Lehmann's bounds on three ³A₁ levels of two electrons on charges 3/2, 3/2, 3/2, 3/2 and 1 (centred tetrahedron, R = 1.5 bohr)

Two electrons move in the continuum around fixed point charges: X(2), X(3), X(4) and X(5) form a regular tetrahedron, at a distance R from X(1) at its centre, where R = 1.5. In atomic units Ĥ = h₁ + h₂ + 1/r₁₂, with h = −∇²/2 − (3/2)/r_X(1) − (3/2)/r_X(2) − (3/2)/r_X(3) − (3/2)/r_X(4) − 1/r_X(5). Energies omit the Coulomb energy among the centres, (3/2)/1.5 + 3·(9/4)/1.5 + 3·(3/2)/2.4495 + 3·(9/4)/2.4495 ≈ 10.093. The point group is C3v, with X(1) at (0, 0, 0.11), X(2) at (0.71, 1.22, −0.39) and X(5) at (0, 0, 1.61) and the others placed by symmetry. In the sector ³A₁ (totally symmetric), the levels are E₀ ≤ E₁ ≤ …, with each multiplet counted once. Enclose the lowest few together.

Energy bounds are rounded outwards (lower ones and ρ down, upper ones up), and certified gaps are rounded up. Heights above E₀ and their percentages come from the printed bounds.

The states of h below −1.22 are counted by the eigenvalues above 1 of its Birman–Schwinger kernel. Expanding that in 1425 Sturmians, with a bound on the rest, shows that eigenvalue number 27 is at most 0.962, so there are only 26: 9×a₁ + 8×e + a₂. Gaussian orbitals |i⟩ approximate those, and e + a₁ more allow for correlation. Bounds on their residuals prove h ≥ Σ eᵢ|i⟩⟨i| − 1.22(1 − P), where P projects on all 29. These are the main ones used below, with their radius about the centre of charge, their mean inverse distance from each kind of centre (which shows where they sit) and their e:

orbital | √⟨r²⟩ | ⟨1/r_X(1)⟩ | ⟨1/r_X(2)⟩ | ⟨1/r_X(5)⟩ | e
1a₁ | 1.02 | 1.56 | 0.71 | 0.62 | −4.790
2a₁ | 1.61 | 0.85 | 0.64 | 0.84 | −3.320
3a₁ | 1.84 | 0.99 | 0.59 | 0.73 | −2.855
4a₁ | 2.0 | 0.58 | 0.52 | 0.65 | −2.327
5a₁ | 2.9 | 0.47 | 0.44 | 0.42 | −1.793
6a₁ | 2.9 | 0.47 | 0.42 | 0.51 | −1.733
7a₁ | 3.3 | 0.50 | 0.37 | 0.37 | −1.518
8a₁ | 3.0 | 0.39 | 0.38 | 0.39 | −1.462

Without repulsion a configuration has its bare energy, the sum of its e. A state with an electron outside P is only known to lie above −4.790 − 1.22 = −6.010, a ceiling on every bound from these orbitals. Bazley's projection restores part of the repulsion: by Cauchy–Schwarz, 1/r₁₂ is at least the operator that is (Q r₁₂ Q)⁻¹ on a set Q of configurations and 0 elsewhere, so that replacement lowers every level.

Alone in Q, a configuration is lifted by 1/⟨r₁₂⟩, which is less than its true ⟨1/r₁₂⟩, while the others stay at their bare energies. The lowest few are:

sector | configuration | bare | ⟨r₁₂⟩ | bare + 1/⟨r₁₂⟩ | ⟨1/r₁₂⟩
³A₁ | 1a₁ 2a₁ | −4.790 − 3.320 = −8.110 | 1.919 | −7.59 | 0.596
³A₁ | 1a₁ 3a₁ | −4.790 − 2.855 = −7.645 | 1.997 | −7.14 | 0.573
³A₁ | 1a₁ 4a₁ | −4.790 − 2.327 = −7.117 | 2.157 | −6.65 | 0.532
³A₁ | 1a₁ 5a₁ | −4.790 − 1.793 = −6.583 | 2.888 | −6.24 | 0.412
³A₁ | 1a₁ 6a₁ | −4.790 − 1.733 = −6.523 | 2.843 | −6.17 | 0.423
³A₁ | 1a₁ 7a₁ | −4.790 − 1.518 = −6.308 | 3.180 | −5.99 | 0.388
³A₁ | 1a₁ 8a₁ | −4.790 − 1.462 = −6.252 | 2.977 | −5.92 | 0.385

That projection supplies a ρ ≤ Eₙ. Take the lowest n Ritz functions ψ of K correlated Gaussians, with upper bounds λ and residuals r = (Ĥ − λ)ψ. If their matrix of (Ĥ − x)(Ĥ − ρ) has k negative eigenvalues, then at least k levels lie between x and ρ, so Eₙ₋ₖ > x. That is Lehmann's bound. Even with half its kinetic energy, h is certified to stay above −6.3. So with T the electrons' kinetic energy and any s > 0, Ĥ + c ≥ (T + s)/2 for c = 12.6 + s/2. Dividing the product by Ĥ + c gives a weighted bound, in which (ρ + c)μ takes the place of ‖r‖² when x is near λ, for a certified μ ≥ 2⟨r|(T + s)⁻¹|r⟩. For comparison, "one by one" estimates the gap from applying that to single functions from the top down, each taking as its ρ the better of the result for the level above and Bazley's bound on it.

³A₁ has 10·9/2 (a₁⊗a₁) + 9·8/2 (e⊗e) = 81 configurations. With Q made from the lowest orbitals:

orbitals | size of Q | E₀ ≥ | E₁ ≥ | E₂ ≥ | E₃ ≥
4 | 1 | −7.645 | −7.589 | −7.117 | −6.583
5 | 3 | −7.579 | −7.143 | −7.117 | −6.583
8 | 7 | −7.574 | −7.142 | −6.650 | −6.583
13 | 16 | −7.563 | −7.135 | −6.646 | −6.523
18 | 31 | −7.559 | −7.124 | −6.642 | −6.252
26 | 64 | −7.558 | −7.124 | −6.632 | −6.223
28 | 72 | −7.556 | −7.121 | −6.632 | −6.222
29 | 81 | −7.555 | −7.120 | −6.626 | −6.218

Take n = 3, ρ = −6.218, s = 2 and c = 13.6. In brackets is each Ritz value's gap to its weighted lower bound, with both rounded outwards:

K | λ₀ | λ₁ | λ₂ | seconds
6 | −7.419 (3.794) | −6.973 (1.607) | −6.378 (1.894) | 0.7
12 | −7.483 (1.408) | −7.042 (0.976) | −6.515 (1.186) | 1.4
24 | −7.518 (0.183) | −7.077 (0.268) | −6.585 (0.712) | 4.1
48 | −7.530 (0.046) | −7.089 (0.069) | −6.601 (0.218) | 13
96 | −7.5333 (0.0095) | −7.092 (0.014) | −6.605 (0.052) | 44
192 | −7.5338 (0.0018) | −7.0929 (0.0027) | −6.6065 (0.0080) | 160

At K = 192, the certified gaps compare with the estimates from the matrix's diagonal alone:

level | ‖r‖²/(ρ − λ) | unweighted gap | μ(ρ + c)/(ρ − λ) | weighted gap | one by one
E₀ | 0.260/1.3158 ≈ 0.20 | 0.21 | 0.000294·7.382/1.3158 ≈ 0.0016 | 0.0018 | 0.0044
E₁ | 0.247/0.8749 ≈ 0.28 | 0.28 | 0.000311·7.382/0.8749 ≈ 0.0026 | 0.0027 | 0.0045
E₂ | 0.236/0.3885 ≈ 0.61 | 0.61 | 0.000414·7.382/0.3885 ≈ 0.0079 | 0.0080 | 0.0079

level | leading configurations (uncertified) | best enclosure | height above E₀
E₀ | 1a₁ 2a₁ 99% | [−7.5356, −7.5338] | —
E₁ | 1a₁ 3a₁ 98% | [−7.0956, −7.0929] | [0.4382, 0.4427] (±0.51%)
E₂ | 1a₁ 4a₁ 97% | [−6.6145, −6.6065] | [0.9193, 0.9291] (±0.53%)